Matching powers in a factorization for a sextic potential in three dimensions

(a) A particle in three dimensions has H = −∇² + V with V = r⁶ + 4r⁴ − 11r²/4 (ħ²/2m = 1). E₀ is its lowest energy with angular momentum ℓ = 1. Choose the factorization so as to cancel as much of V as possible. Does it give E₀ exactly?
(b) As in (a), with V = r⁶ + 4r⁴ − 9r²/4.

Bounds are rounded outwards (lower ones down, upper ones up). Gaps and percentages come from the rounded numbers as printed.

(a) Writing ψ = rYf(r), with Y a spherical harmonic, makes f a radial function in 5 dimensions, with ∇²f = f″ + 4f′/r and weight r⁴.

For real W(r), integrating ‖f′ + Wf‖² by parts gives H = A†A + U, with A = d/dr + W and U = V + div W − W², where div W = W′ + 4W/r (it is enough to treat f that vanish near r = 0). As A†A ≥ 0, E₀ ≥ inf U, and a number lies under U if the difference can be written with no negative term. Take W = ar³ + br, and cancel the coefficients in U of
  r⁶: 1 − a² = 0, take a = 1
  r⁴: 4 − 2ab = 4 − 2b = 0, so b = 2

With W = r³ + 2r,
  div W = 7r² + 10 and W² = r⁶ + 4r⁴ + 4r²
  U = r²/4 + 10
  U − 10 = r²/4 ≥ 0
so E₀ ≥ 10, though not with equality, as U isn't constant.

It pays to cancel less. For W = 99r³/100 + 51r/25,
  div W = 693r²/100 + 51/5 and W² = 9801r⁶/10000 + 5049r⁴/1250 + 2601r²/625
  U = 199r⁶/10000 − 49r⁴/1250 + 23r²/1250 + 51/5
  U − 2039/200 = (199/10000)r²(r² − 1)² + (3/5000)(r² − 5/4)² + 13/3200 ≥ 0
so E₀ ≥ 2039/200 = 10.195.

Upper bound. The mean energy of any trial state is at least E₀. The state f = e^(−ar²/2) has ⟨rⁿ⁺²⟩/⟨rⁿ⟩ = (n + 5)/(2a), and kinetic energy 5a/2. So ⟨H⟩ = 5a/2 + 315/(8a³) + 35/a² − 55/(8a), which has a minimum near a = 3.23, and a = 3 gives E₀ ≤ 15/2 + 35/24 + 35/9 − 55/24 = 95/9 < 10.556.

A more flexible state does better. Take f = (1 + 9r²/4)φ with φ = e^(−9r²/4), so that f′/φ = −81r³/8. Averaging over the normalized φ², ⟨rⁿ⁺²⟩/⟨rⁿ⟩ = (n + 5)/9, so ⟨r²⟩ = 5/9, ⟨r⁴⟩ = 35/81, ⟨r⁶⟩ = 35/81, ⟨r⁸⟩ = 385/729 and ⟨r¹⁰⟩ = 5005/6561. Then
  norm = ⟨81r⁴/16 + 9r²/2 + 1⟩ = 35/16 + 5/2 + 1 = 91/16
  kinetic = ⟨6561r⁶/64⟩ = 2835/64
  potential = ⟨81r¹⁰/16 + 99r⁸/4 + 325r⁶/64 − 67r⁴/8 − 11r²/4⟩ = 5005/1296 + 4235/324 + 11375/5184 − 2345/648 − 55/36 = 72475/5184
and E₀ ≤ (2835/64 + 72475/5184)/(91/16) < 10.247.

So 10.195 ≤ E₀ ≤ 10.247, a gap of 0.49% of the height above the bottom of the well (10.6). Numerically (uncertified) E₀ ≈ 10.2032. On the same scale the lower bounds 10.000 and 10.195 miss it by 1.9% and 0.077%, and the upper bounds 10.556 and 10.247 by 3.3% and 0.41%.

(b) Take W = ar³ + br, and cancel the coefficients in U of
  r⁶: 1 − a² = 0, take a = 1
  r⁴: 4 − 2ab = 4 − 2b = 0, so b = 2

With W = r³ + 2r,
  div W = 7r² + 10 and W² = r⁶ + 4r⁴ + 4r²
  U = 3r²/4 + 10
  U − 10 = 3r²/4 ≥ 0
so E₀ ≥ 10, though not with equality, as U isn't constant.

It pays to cancel less. For W = 24r³/25 + 53r/25,
  div W = 168r²/25 + 53/5 and W² = 576r⁶/625 + 2544r⁴/625 + 2809r²/625
  U = 49r⁶/625 − 44r⁴/625 − 61r²/2500 + 53/5
  U − 423/40 = 49r⁶/625 − 44r⁴/625 − 61r²/2500 + 1/40 = (r² − 3/4)²(49r²/625 + 111/2800) + (529/70000)(r² − 55/92)² ≥ 0
so E₀ ≥ 423/40 = 10.575.

Upper bound. The state f = e^(−ar²/2) has ⟨rⁿ⁺²⟩/⟨rⁿ⟩ = (n + 5)/(2a), and kinetic energy 5a/2. So ⟨H⟩ = 5a/2 + 315/(8a³) + 35/a² − 45/(8a), which has a minimum near a = 3.27, and a = 3 gives E₀ ≤ 15/2 + 35/24 + 35/9 − 15/8 = 395/36 < 10.973.

A more flexible state does better. Take f = (1 + 3r²/2)φ with φ = e^(−9r²/4), so that f′/φ = −27r³/4 − 3r/2. Averaging over the normalized φ², ⟨rⁿ⁺²⟩/⟨rⁿ⟩ = (n + 5)/9, so ⟨r²⟩ = 5/9, ⟨r⁴⟩ = 35/81, ⟨r⁶⟩ = 35/81, ⟨r⁸⟩ = 385/729 and ⟨r¹⁰⟩ = 5005/6561. Then
  norm = ⟨9r⁴/4 + 3r² + 1⟩ = 35/36 + 5/3 + 1 = 131/36
  kinetic = ⟨729r⁶/16 + 81r⁴/4 + 9r²/4⟩ = 315/16 + 35/4 + 5/4 = 475/16
  potential = ⟨9r¹⁰/4 + 12r⁸ + 127r⁶/16 − 11r⁴/4 − 9r²/4⟩ = 5005/2916 + 1540/243 + 4445/1296 − 385/324 − 5/4 = 105505/11664
and E₀ ≤ (475/16 + 105505/11664)/(131/36) < 10.645.

So 10.575 ≤ E₀ ≤ 10.645, a gap of 0.64% of the height above the bottom of the well (10.9). Numerically (uncertified) E₀ ≈ 10.6048. On the same scale the lower bounds 10.000 and 10.575 miss it by 5.5% and 0.27%, and the upper bounds 10.973 and 10.645 by 3.4% and 0.37%.